Stretching zero-point energy of FCaBr

Consider the 2 bonds of FCaBr, leaving out all other motion: 1 is Ca–F (1.986 Å, a = 1.5 Å⁻¹); 2 is Ca–Br (2.657 Å, a = 1.21 Å⁻¹). With Δrᵢ a bond's extension and aᵢ its Morse parameter, let xᵢ = aᵢΔrᵢ ∈ ℝ, pᵢ = −i∂/∂xᵢ and yᵢ = 1 − exp(−xᵢ). Wilson's kinetic matrix and B3LYP/def2-TZVPP force constants, rounded and without couplings under 0.4%, give symmetric matrices g and f. In cm⁻¹, H = p·gp + y·fy, with

p·gp = 2.95p₁² + 0.93p₂² − 1.5p₁p₂,
y·fy = 28400y₁² + 20300y₂² + 4800y₁y₂.

Bound its lowest eigenvalue E. All claims are about this model, not about experiment.

Bounds, including any figure marked "at least" or "at most", are rounded outwards (lower ones down, upper ones up); within lower bounds, ε and d·η/2 are rounded up, and the bonds' energies down, while the full N is shrunk slightly. The percentages below come from the printed numbers.

Uncoupled, each bond would be a Morse oscillator with energy √(gᵢᵢfᵢᵢ) − gᵢᵢ/4, in all 288.710 + 137.168 = 425.878. Since |2gᵢⱼpᵢpⱼ| ≤ ε(gᵢᵢpᵢ² + gⱼⱼpⱼ²) for ε = |gᵢⱼ|/√(gᵢᵢgⱼⱼ), and likewise for f, paying for the cross terms leaves the shares (0.547, 0.547) of the gᵢᵢ and (0.9, 0.9) of the fᵢᵢ. So E ≥ 202.68 + 96.27 = 298.95, and with one quantum in bond 2 the next level is at least 490.75.

Completing a square with any vector field F(x) gives p·gp ≥ div F − F·g⁻¹F. Take F = N(y − η) for a matrix N with diagonal d, so that div F = Σdᵢ(1 − yᵢ), and put η = f⁻¹d/2. What remains is a quadratic form, and

E ≥ tr N − d·η/2 whenever f − Nᵀg⁻¹N ⪰ 0.

For N = diag(239.3, 96.4) that matrix has the pivots 3980, 42.6, and E ≥ 335.7 − 0.58. The choice N = √(gf) makes the matrix vanish. Its trace is half the sum of the harmonic frequencies 243.0, 580.7, which before their rounding is at least 411.853. It has d = (284.72, 127.14) and η = (0.00480, 0.00256), whose unrounded values give d·η/2 ≤ 0.846. A rounded version that passes the test exactly is N = [284.71, −19.78; −46.3, 127.13], which gives 410.994.

From above, take the product of exp(−bᵢ(1 − mᵢ)xᵢ + bᵢyᵢ), with b = (98.12, 147.7) and means ⟨y⟩ = m = (0.00486, 0.00281). Its energy is 212.51 (kinetic) + 212.54 (variances) + 0.90 (m·fm). Ritz's method multiplies it by polynomials in y. Each distance below is to the best opposite bound, 411.0264 or 411.0295, relative to the anharmonic correction 0.846.

method | bound | distance | time
N diagonal | ≥ 335.12 | 8970% | 30 ms
N full (4 entries) | ≥ 411.007 | 2.7% | <1 ms
degree 0 (1 function) | ≤ 426.0 | 1770% | 10 ms
degree 2 (6 functions) | ≤ 411.65 | 74% | 10 ms
degree 4 (15 functions) | ≤ 411.059 | 3.9% | 10 ms
degree 6 (28 functions) | ≤ 411.0310 | 0.54% | 10 ms
degree 8 (45 functions) | ≤ 411.0295 | 0.37% | 20 ms

Temple's inequality, with the variance 0.2409 at degree 8 and the next level's bound 490.75, gives E ≥ 411.0264. That beats the full N. So 411.0264 ≤ E ≤ 411.0295 for FCaBr, and the uncoupled value is too high by at least 14.

Relative to the diagonal, bonds 1 and 2 are coupled by −0.453 in g and 0.100 in f, and their y's have correlation −0.267 in the Ritz state. Ignoring it costs at most 76 from below (N diagonal) and at most 15 from above (a product).

Gaps and ratios use the printed bounds unless stated. Intermediate decimals and uncertified values are each rounded from full precision. The final lower bound is from Temple's inequality. The rounded N that is printed proves less.